Width of the first band of the optical superlattice −2 cos 2x + 4 cos 6x + 6 cos 10x

An atom on the infinite line has H = −d²/dx² + V with V = −2 cos 2x + 4 cos 6x + 6 cos 10x, of period π, in recoil units. Bound the width of band 1, counting the lowest as 1.

Bounds are rounded outwards (lower ones down, upper ones up). Percentages, and bounds on the width for this V, come from the printed numbers.

V is even, so by Floquet theory gap n lies between the levels aₙ and bₙ that grow out of cos nx and sin nx. Band 1 runs from a₀ to min(a₁, b₁), and bounding all three as below shows that these are a₀ and a₁. Subdividing the period proves V ≥ v = −9.18, against −12 from the amplitudes alone.

a₀ is the lowest level among 1, cos 2x, cos 4x, …, where
V × 1 = −2 cos 2x + 4 cos 6x + 6 cos 10x
V cos 2x = −1 + cos 4x + 5 cos 8x + 3 cos 12x
V cos 4x = cos 2x + 2 cos 6x + 2 cos 10x + 3 cos 14x
V cos 6x = 2 + 2 cos 4x − cos 8x + 2 cos 12x + 3 cos 16x
V cos 8x = 5 cos 2x − cos 6x − cos 10x + 2 cos 14x + 3 cos 18x
Twice the mean of f(H − E)g, for f and g up to cos 8x, is the matrix

  [−2E, −2, 0, 4, 0]
  [−2, 4 − E, 1, 0, 5]
  [0, 1, 16 − E, 2, 0]
  [4, 0, 2, 36 − E, −1]
  [0, 5, 0, −1, 64 − E]

At E = −0.68 its pivots in Gaussian elimination (exact in sign) are 1.36, 1.74, 16.1, 4.90 and −17.6. As one is negative, min–max gives a₀ < −0.68. On the omitted waves H − E ≥ q² + v − E, where q ≥ 10 is the wave number. So the Schur complement is at least the matrix minus Σ uuᵀ/(q² + v − E), with u each wave's column of couplings. For the lower bound take E = −0.88:

omitted | u | denominator
cos 10x | (6, 0, 2, 0, −1) | 100 − 9.18 + 0.88 = 91.7
cos 12x | (0, 3, 0, 2, 0) | 144 − 9.18 + 0.88 = 135.7
cos 14x | (0, 0, 3, 0, 2) | 196 − 9.18 + 0.88 = 187.7
cos 16x | (0, 0, 0, 3, 0) | 256 − 9.18 + 0.88 = 247.7
cos 18x | (0, 0, 0, 0, 3) | 324 − 9.18 + 0.88 = 315.7

The entries that change are
(1, 1): 1.76 − 36/91.7 ≈ 1.3674
(1, 3): 0 − 12/91.7 ≈ −0.1309
(1, 5): 0 + 6/91.7 ≈ 0.0654
(2, 2): 4.88 − 9/135.7 ≈ 4.8137
(2, 4): 0 − 6/135.7 ≈ −0.0442
(3, 3): 16.88 − 4/91.7 − 9/187.7 ≈ 16.7884
(3, 5): 0 + 2/91.7 − 6/187.7 ≈ −0.0102
(4, 4): 36.88 − 4/135.7 − 9/247.7 ≈ 36.8142
(5, 5): 64.88 − 1/91.7 − 4/187.7 − 9/315.7 ≈ 64.8193

The pivots become 1.37, 1.89, 16.4, 7.26 and 11.6. As none is negative, a₀ ≥ −0.88.

a₁ is the lowest level among cos x, cos 3x, cos 5x, …, where
V cos x = −cos x − cos 3x + 2 cos 5x + 2 cos 7x + 3 cos 9x + 3 cos 11x
V cos 3x = −cos x + 2 cos 3x − cos 5x + 3 cos 7x + 2 cos 9x + 3 cos 13x
V cos 5x = 2 cos x − cos 3x + 3 cos 5x − cos 7x + 2 cos 11x + 3 cos 15x
V cos 7x = 2 cos x + 3 cos 3x − cos 5x − cos 9x + 2 cos 13x + 3 cos 17x
V cos 9x = 3 cos x + 2 cos 3x − cos 7x − cos 11x + 2 cos 15x + 3 cos 19x
Up to cos 9x the matrix is

  [−E, −1, 2, 2, 3]
  [−1, 11 − E, −1, 3, 2]
  [2, −1, 28 − E, −1, 0]
  [2, 3, −1, 49 − E, −1]
  [3, 2, 0, −1, 81 − E]

At E = −0.45 its pivots are 0.450, 9.23, 18.3, 25.8 and −3.47. As one is negative, a₁ < −0.45. For the lower bound take E = −0.53:

omitted | u | denominator
cos 11x | (3, 0, 2, 0, −1) | 121 − 9.18 + 0.53 = 112.35
cos 13x | (0, 3, 0, 2, 0) | 169 − 9.18 + 0.53 = 160.35
cos 15x | (0, 0, 3, 0, 2) | 225 − 9.18 + 0.53 = 216.35
cos 17x | (0, 0, 0, 3, 0) | 289 − 9.18 + 0.53 = 280.35
cos 19x | (0, 0, 0, 0, 3) | 361 − 9.18 + 0.53 = 352.35

The entries that change are
(1, 1): 0.53 − 9/112.35 ≈ 0.449893
(1, 3): 2 − 6/112.35 ≈ 1.946595
(1, 5): 3 + 3/112.35 ≈ 3.026702
(2, 2): 11.53 − 9/160.35 ≈ 11.473873
(2, 4): 3 − 6/160.35 ≈ 2.962582
(3, 3): 28.53 − 4/112.35 − 9/216.35 ≈ 28.452798
(3, 5): 0 + 2/112.35 − 6/216.35 ≈ −0.009931
(4, 4): 49.53 − 4/160.35 − 9/280.35 ≈ 49.472952
(5, 5): 81.53 − 1/112.35 − 4/216.35 − 9/352.35 ≈ 81.477068

The pivots become 0.450, 9.25, 18.8, 26.6 and 0.201. As none is negative, a₁ ≥ −0.53.

So 0.15 ≤ a₁ − a₀ ≤ 0.43. With other numbers of waves in each sector:

waves | a₀ | a₁ | uncertainty/width | time
1 | [−5.6, 0.1] | [−1.4, 0.1] | 2177% | 2 ms
2 | [−0.95, −0.44] | [−0.66, −0.09] | 327% | 2 ms
3 | [−0.94, −0.45] | [−0.57, −0.21] | 257% | 2 ms
4 | [−0.88, −0.64] | [−0.55, −0.32] | 142% | 2 ms
5 | [−0.88, −0.68] | [−0.530, −0.455] | 83% | 3 ms
6 | [−0.8553, −0.8500] | [−0.52424, −0.52337] | 1.9% | 2 ms
7 | [−0.85497, −0.85452] | [−0.52422, −0.52368] | 0.30% | 2 ms
8 | [−0.85497, −0.85454] | [−0.52421, −0.52401] | 0.19% | 2 ms
9 | [−0.854956, −0.854893] | [−0.524202, −0.524148] | 0.035% | 3 ms
10 | [−0.854955, −0.854917] | [−0.524201, −0.524189] | 0.015% | 2 ms
11 | [−0.85495417, −0.85495366] | [−0.52420075, −0.52420068] | 0.00018% | 2 ms

The width therefore lies in [0.33075291, 0.33075349], about 33% of the free value 1 − 0. Against a₁ ≈ −0.52420, the upper bound from five waves, −0.45520, is 0.06900 too high and the lower one, −0.52969, is 0.00549 too low. Using the smallest denominator throughout would leave it 0.00612 too low. Aronszajn's projection of V − v on the same waves leaves it 0.00403 too low.

A band's Wannier function is centred on x = 0 if its two edges have the same parity, and on π/2 otherwise (Kohn, Zak). Certified with up to 24 waves, and rounded outwards:

band | bottom | top | centre
1 | a₀ ≥ −0.86 | a₁ ≤ −0.52 | 0
2 | b₁ ≥ 1.38 | b₂ ≤ 3.19 | 0
3 | a₂ ≥ 3.88 | b₃ ≤ 6.76 | π/2

Changing one amplitude:

amplitude of cos 10x | width of band 1
−6 | [0.342, 0.343]
0 | [0.342, 0.343]
3 | [0.337, 0.338]
6 | [0.330, 0.331]
12 | [0.309, 0.310]
18 | [0.279, 0.280]